Does a stack of four dielectric layers reflect at every angle up to 90°?

An infinite stack of period 1 has thicknesses d = 0.1, 0.2, 0.6 and 0.1 and permittivities ε = 2, 4, 12.5 and 8. Let ν be the period over the vacuum wavelength, and λ = (2πν)². Light that has angle θ in vacuum obeys −(p u′)′ = λ w u, with p = 1 and w = ε − sin²θ for TE waves, or p = 1/ε and w = 1 − sin²θ/ε for TM waves. The first gap runs from ν₁ to ν₂. Is any frequency in it for both polarizations and all θ ≤ 90°?

Bounds are rounded outwards (lower ones down, upper ones up). Percentages come from the printed numbers.

As θ grows w falls, so by min–max every edge rises, and only ν₂ at 0° and ν₁ at 90° matter. At 0° the two polarizations have the same bands, so start there with TE. The edges are the two lowest antiperiodic eigenvalues λⱼ = 1/xⱼ, and by Hadamard's theorem the period's transfer matrix has (2 + tr T)/4 = Π(1 − λxⱼ). A layer with r = d/p, m = wd and φ² = λrm multiplies (u, pu′) by [[cos φ, r sin φ/φ], [−λm sin φ/φ, cos φ]]. The running product T is a power series with exact rational coefficients, shown here cut short and rounded:

through layer | r | m | T₁₁ | T₁₂ | T₂₁ | T₂₂
1 | 0.1 | 0.2 | 1 − 0.01λ + 1.6667×10⁻⁵λ² | 0.1 − 0.00033333λ | −0.2λ + 0.00066667λ² | 1 − 0.01λ + 1.6667×10⁻⁵λ²
2 | 0.2 | 0.8 | 1 − 0.13λ + 0.0030833λ² | 0.3 − 0.015667λ | −λ + 0.046λ² | 1 − 0.17λ + 0.0042833λ²
3 | 0.6 | 7.5 | 1 − 2.98λ + 1.6169λ² | 0.9 − 1.2427λ | −8.5λ + 8.896λ² | 1 − 4.67λ + 3.0355λ²
4 | 0.1 | 0.8 | 1 − 3.87λ + 2.6373λ² | 1 − 1.747λ | −9.3λ + 11.631λ² | 1 − 5.43λ + 4.2263λ²

The full, unrounded product has
(2 + tr T)/4 ≈ 1 − 2.325 λ + 1.715917 λ² − 0.5000200 λ³ + 0.07776600 λ⁴ − 0.007517085 λ⁵ + …

The xⱼ are the Green's operator's eigenvalues, all positive, and Newton's identities give its traces sₙ = Σ xⱼⁿ:
s₁ = Σr Σm/4 = 1×9.3/4 = 2.325
s₂ ≈ 2.325 s₁ − 1.715917 × 2 ≈ 1.973791
s₃ ≈ 2.325 s₂ − 1.715917 s₁ + 0.5000200 × 3 ≈ 2.099617
s₄ ≈ 2.325 s₃ − 1.715917 s₂ + 0.5000200 s₁ − 0.07776600 × 4 ≈ 2.346230
s₅ ≈ 2.325 s₄ − 1.715917 s₃ + 0.5000200 s₂ − 0.07776600 s₁ + 0.007517085 × 5 ≈ 2.695931

Since x₁ ≤ s₁, ν₁ ≥ 0.104 (Lyapunov, Krein). The ratio sₙ/sₙ₋₁ bounds x₁ from below, being a weighted mean of the xⱼ. Likewise the roots of (s₃ − xs₂)(s₅ − xs₄) = (s₄ − xs₃)² are Ritz values, and bound x₁ and x₂ from below. From these s₂ to s₅, x² − 1.77476x + 0.699210 ≈ 0, so x₁ ≥ 1.1844 and x₂ ≥ 0.590. Each leaves less of s₅ for the other: x₁⁵ + x₂⁵ ≤ s₅, with x₂ ≤ x₁, gives x₁ ≤ 1.2129 and x₂ ≤ 0.818. The exact traces confirm all four. Without rounding, in terms of ν = 1/(2π√x), and ending at other traces, against a true gap of about 0.043699 (uncertified, from the roots of 2 + tr T):

last trace | ν₁ | ν₂ | share of the gap proved
1 | ≥ 0.104 | ≥ 0.147 | none
2 | [0.134, 0.173] | ≥ 0.159 | none
3 | [0.140, 0.155] | ≥ 0.162 | 16.0%
4 | [0.1430, 0.1498] | [0.165, 0.357] | 34.8%
5 | [0.1445, 0.1463] | [0.176, 0.208] | 68.0%
6 | [0.14506, 0.14525] | [0.1857, 0.1912] | 92.6%
7 | [0.145126, 0.145143] | [0.18834, 0.18915] | 98.9%
8 | [0.1451324, 0.1451338] | [0.18876, 0.18888] | 99.8%
9 | [0.1451329, 0.1451331] | [0.188821, 0.188839] | 99.97%

For TM at 90°:

through layer | r | m | T₁₁ | T₁₂ | T₂₁ | T₂₂
1 | 0.2 | 0.05 | 1 − 0.005λ + 4.1667×10⁻⁶λ² | 0.2 − 0.00033333λ | −0.05λ + 8.3333×10⁻⁵λ² | 1 − 0.005λ + 4.1667×10⁻⁶λ²
2 | 0.8 | 0.15 | 1 − 0.105λ + 0.0017708λ² | 1 − 0.032333λ | −0.2λ + 0.0068333λ² | 1 − 0.095λ + 0.0015542λ²
3 | 7.5 | 0.552 | 1 − 3.675λ + 2.0195λ² | 8.5 − 7.9898λ | −0.752λ + 0.85967λ² | 1 − 2.717λ + 1.3111λ²
4 | 0.8 | 0.0875 | 1 − 4.3116λ + 2.8431λ² | 9.3 − 10.470λ | −0.8395λ + 1.2086λ² | 1 − 3.4958λ + 2.1142λ²

The full, unrounded product has
(2 + tr T)/4 ≈ 1 − 1.9518375 λ + 1.239319 λ² − 0.3125087 λ³ + 0.04212219 λ⁴ − 0.003530351 λ⁵ + …

s₁ = Σr Σm/4 = 9.3×0.8395/4 = 1.9518375
s₂ ≈ 1.9518375 s₁ − 1.239319 × 2 ≈ 1.331032
s₃ ≈ 1.9518375 s₂ − 1.239319 s₁ + 0.3125087 × 3 ≈ 1.116535
s₄ ≈ 1.9518375 s₃ − 1.239319 s₂ + 0.3125087 s₁ − 0.04212219 × 4 ≈ 0.9711991
s₅ ≈ 1.9518375 s₄ − 1.239319 s₃ + 0.3125087 s₂ − 0.04212219 s₁ + 0.003530351 × 5 ≈ 0.8632749

From these s₂ to s₅, x² − 1.40442x + 0.448435 ≈ 0, so x₁ ≥ 0.91354 and x₂ ≥ 0.490. Then x₁ ≤ 0.96459 and x₂ ≤ 0.744. The exact traces confirm all four. Without rounding, in terms of ν = 1/(2π√x), and ending at other traces, against a true gap of about 0.03329:

last trace | ν₁ | ν₂ | share of the gap proved
1 | ≥ 0.113 | ≥ 0.161 | none
2 | [0.148, 0.193] | ≥ 0.176 | none
3 | [0.156, 0.174] | ≥ 0.177 | 9.01%
4 | [0.159, 0.171] | [0.179, 0.444] | 24.0%
5 | [0.1620, 0.1666] | [0.184, 0.228] | 52.3%
6 | [0.16360, 0.16429] | [0.1933, 0.2008] | 87.1%
7 | [0.163862, 0.163929] | [0.1965, 0.1977] | 97.8%
8 | [0.1638872, 0.1638934] | [0.19710, 0.19725] | 99.7%
9 | [0.1638895, 0.1638902] | [0.197171, 0.197191] | 99.97%

So ν₁ at 90° lies in [0.1638895, 0.1638902] for TM, and nine traces likewise put it in [0.15164, 0.15165] for TE, against [0.188821, 0.188839] for ν₂ at 0°. Hence 0.1638902 < ν < 0.188821 is in the gap throughout, which is 57% of the gap proved at 0°.